Certified correlations of a spin-(½, 2, ½) Heisenberg strip with three sites, two triangles and two squares per cell

Each cell n ∈ ℤ has spins aₙ, bₙ and cₙ of lengths ½, 2 and ½ (ħ = 1), and

H = Σₙ [aₙ·bₙ + aₙ·cₙ + cₙ·aₙ₊₁ + aₙ·bₙ₊₁ + bₙ·aₙ₊₁ + bₙ·bₙ₊₁].

Bound the mean of O = bₙ·bₙ₊₁, averaged over n, in every ground state, and then other correlations.

Bounds, including those on probabilities, are rounded outwards (lower ones down, upper ones up). Widths and probabilities come from the printed bounds.

The spectrum of O runs from −6 to 4. A matrix-product state of bond dimension χ = 48 has energy at most U = −6.2223 per cell. A ground state of H is a trial state for H + tΣₙO, so if that operator's energy is at least L(t), then t⟨O⟩ ≥ L(t) − U.

For t = −0.5, that operator is the sum of the translates of

K = 0.5 a₁·b₁ + 0.5 a₂·b₂ + a₁·c₁ + c₁·a₂ + a₁·b₂ + b₁·a₂ + 0.5 b₁·b₂.

The lowest sectors of K begin at −5.091 for total spin ½, −4.699 for 3/2 and −3.810 for 5/2. The lowest is a root of 8λ³ + 86λ² + 290λ + 303. So ⟨O⟩ ≤ (−5.091 + 6.2223)/(−0.5) ≤ −2.262.

Averaged over translations, any state's density matrix on the consecutive sites a₁, b₁, c₁, a₂, b₂, c₂, a₃, b₃ (written a₁…b₃) has equal marginals on its first and last five spins. Minimizing the energy over all such matrices, at round values of t picked with hindsight from the optimization below, gives:

t | L(t) | ⟨O⟩
−1 | −4.001 | ≤ −2.221
−0.5 | −4.235 | ≤ −3.974
−0.2 | −5.6161 | ≤ −3.031
2 | −16.280 | ≥ −5.029
5 | −31.143 | ≥ −4.985
10 | −56.063 | ≥ −4.985

With t optimized for each side, and shown rounded, the interval closes as follows. Each row rests on separate certificates, which are not printed. At infinite t, H drops out, which leaves a bound on O alone, such as an end of its spectrum. Widths are fractions of the operator's spectral range.

best cluster tried of each length, by L(0) | L(0) | best t (lower, upper) | ⟨O⟩ | width | time
a₁…b₂ | −7.716 | ∞, −0.7933 | −6 to −3.139 | 29% | 0.2 s
a₁…c₂ | −7.631 | ∞, −0.7779 | −6 to −3.230 | 28% | 0.2 s
b₁…b₃ | −6.649 | 38, −0.6164 | −4.998 to −4.016 | 9.8% | 0.5 s
a₁…b₃ | −6.560 | 6.79, −0.6087 | −4.983 to −4.031 | 9.5% | 1 s

Without any U, a₁…b₃ allows −5.001 to 4; with U = −5.198 (χ = 1), −5.001 to −2.521; with U = −5.807 (χ = 2), −5.001 to −3.386; with U = −6.061 (χ = 4), −4.998 to −3.772; with U = −6.172 (χ = 8), −4.989 to −3.949.

The same method bounds other means. The last two columns, from the density matrix that gives L(0) and from the trial state, are uncertified.

operator | spectral range | proved on a₁…b₃ | width | at L(0) | trial state
aₙ·bₙ | 2.5 | −0.177 to 1 | 47% | 0.601 | 0.588
aₙ·cₙ | 1 | −0.696 to 0.247 | 94% | −0.289 | −0.267
cₙ·aₙ₊₁ | 1 | −0.696 to 0.247 | 94% | −0.289 | −0.268
aₙ·bₙ₊₁ | 2.5 | −1.421 to −0.180 | 50% | −0.920 | −0.880
bₙ·aₙ₊₁ | 2.5 | −1.421 to −0.180 | 50% | −0.920 | −0.880
bₙ·bₙ₊₁ | 10 | −4.983 to −4.031 | 9.5% | −4.744 | −4.516
bₙ·cₙ | 2.5 | −1.195 to 1 | 88% | 0.125 | 0.115
cₙ·bₙ₊₁ | 2.5 | −1.195 to 1 | 88% | 0.125 | 0.114
aₙ·aₙ₊₁ | 1 | −0.342 to 0.244 | 59% | 0.011 | 0.004

These averages over n have consequences. The spins aₙ and bₙ add up to 3/2 with mean probability 0.0 to 47.1%. The spins aₙ and bₙ₊₁ add up to 3/2 with mean probability 47.2 to 96.9%. The spins bₙ and aₙ₊₁ add up to 3/2 with mean probability 47.2 to 96.9%. The spins bₙ and bₙ₊₁ are entangled for at least some n, as −4.031 < −4, the limit for separable states. The signs of ⟨aₙ·bₙ⟩, ⟨aₙ·cₙ⟩, ⟨cₙ·aₙ₊₁⟩, ⟨bₙ·cₙ⟩, ⟨cₙ·bₙ₊₁⟩ and ⟨aₙ·aₙ₊₁⟩ stay open.